Entropy of multiple bonds with restricted valence on the square lattice

Each edge of the infinite square lattice has a bond order from 0 to 3, and the four orders at a vertex must sum to 0, 1, 2, 3, 4, 5, 6 or 7. All such assignments have weight 1. Bound κ = lim Z^(1/N), where Z sums these weights on a rectangle of N vertices, with the outgoing edges free. The entropy per vertex is ln κ.

Bounds are rounded outwards (lower ones down, upper ones up). Gaps and percentages come from the printed numbers.

Let λₙ and μₙ be the growth factors of Z per row on an open strip and on a cylinder, with rows of n vertices. Building Z column by column instead uses a matrix S that is symmetric, because the weights are mirror symmetric. Rayleigh's principle for S, with half of a strip as trial vector, gives κ^(n−m) ≥ λₙ/λₘ for even m < n, and tr Sⁿ gives κⁿ ≤ μₙ for even n (Calkin–Wilf).

Each growth factor is the top eigenvalue of a transfer matrix T, in which a row stands for the n edges that lead to the next. Rows equivalent under spatial symmetry form one class. Entry (i, j) sums the weights of all rows of class j that can follow one of class i. Rows that are forbidden, or that nothing can follow, are left out.

With no vertices a row is one free edge, so λ₀ = 4.
Strip of 1, on 0, 1, 2, 3: T = [16 16 15 13; 16 15 13 10; 15 13 10 6; 13 10 6 3] maps (47, 43, 36, 27) to (2331, 2135, 1786, 1338), so 1338/27 ≤ λ₁ ≤ 2135/43. Numerically, λ₁ ≈ 49.611.
Strip of 2, on 00, 01, 02, 03, 11, 12, 13, 22, 23, 33: T = [64 128 120 104 64 120 104 57 100 45; 64 124 112 92 60 109 90 50 84 36; 60 112 97 74 52 90 69 39 60 23; 52 92 74 57 40 63 48 24 35 12; 64 120 104 80 57 100 78 45 72 30; 60 109 90 63 50 84 60 36 53 20; 52 90 69 48 39 60 42 23 32 11; 57 100 78 48 45 72 46 30 40 14; 50 84 60 35 36 53 32 20 25 8; 45 72 46 24 30 40 22 14 16 5] maps (31, 28, 24, 18, 26, 22, 17, 19, 15, 12) to (19515, 17930, 15078, 11357, 16583, 14093, 10749, 12177, 9469, 7547), so 15078/24 ≤ λ₂ ≤ 12177/19. Numerically, λ₂ ≈ 634.78.
Cylinder of 2, joined both ways round, on 00, 01, 02, 03, 11, 12, 13, 22, 23, 33: T = [16 32 30 26 16 30 26 15 26 13; 16 31 28 23 15 28 23 13 23 10; 15 28 25 19 13 23 19 10 16 6; 13 23 19 16 10 16 13 6 9 3; 16 30 26 20 15 26 20 13 20 10; 15 28 23 16 13 23 16 10 16 6; 13 23 19 13 10 16 13 6 9 3; 15 26 20 12 13 20 12 10 12 6; 13 23 16 9 10 16 9 6 9 3; 13 20 12 6 10 12 6 6 6 3] maps (49, 45, 38, 29, 43, 37, 28, 33, 26, 22) to (8101, 7482, 6316, 4742, 7038, 6069, 4655, 5422, 4313, 3629), so 4742/29 ≤ μ₂ ≤ 7482/45. Numerically, μ₂ ≈ 165.21.

Each eigenvalue lies between a Rayleigh quotient and the largest ratio (Tv)ᵢ/vᵢ of a positive vector (Collatz–Wielandt), and what follows uses those enclosures unrounded, or the exact values. The table takes the best m, and gives the least gap so far in ln κ over the entropy, Δ ≈ 2.55 per vertex. The time at n = 5 includes finding μ₅.
n | m | κ ≥ | κ ≤ | gap/Δ | time
1 | 0 | 12.4027 | – | – | <0.01 s
2 | 0 | 12.5974 | 12.8536 | 0.79% | <0.01 s
3 | 2 | 12.7585 | – | 0.29% | <0.01 s
4 | 2 | 12.7602 | 12.7625 | 0.0071% | 0.01 s
5 | 4 | 12.76166 | – | 0.0026% | 0.04 s
6 | 4 | 12.761675 | 12.761696 | 6.5×10⁻⁵% | 0.2 s
7 | 6 | 12.7616872 | – | 2.7×10⁻⁵% | 0.2 s
8 | 6 | 12.76168739 | 12.76168762 | 7.1×10⁻⁷% | 5 s
9 | 8 | 12.76168750 | – | 3.7×10⁻⁷% | 6 s

Parity matters here: λ₂/λ₁ = 12.795 exceeds κ and μ₃^(1/3) = 12.7542 is below κ. In ln κ, the row n = 4 lies 0.0046% of Δ below the best lower bound and 0.0025% above the best upper one, whereas the naive λ₄^(1/4) = 17.93 lies 13% above the upper.

Altogether 12.76168750 ≤ κ ≤ 12.76168762, so 2.5464475183 ≤ ln κ ≤ 2.5464475278. Averaging each vertex weight independently, like Pauling, gives κ ≈ 16 × 190/256 = 11.875, whose logarithm lies 2.8% of Δ below the lower bound.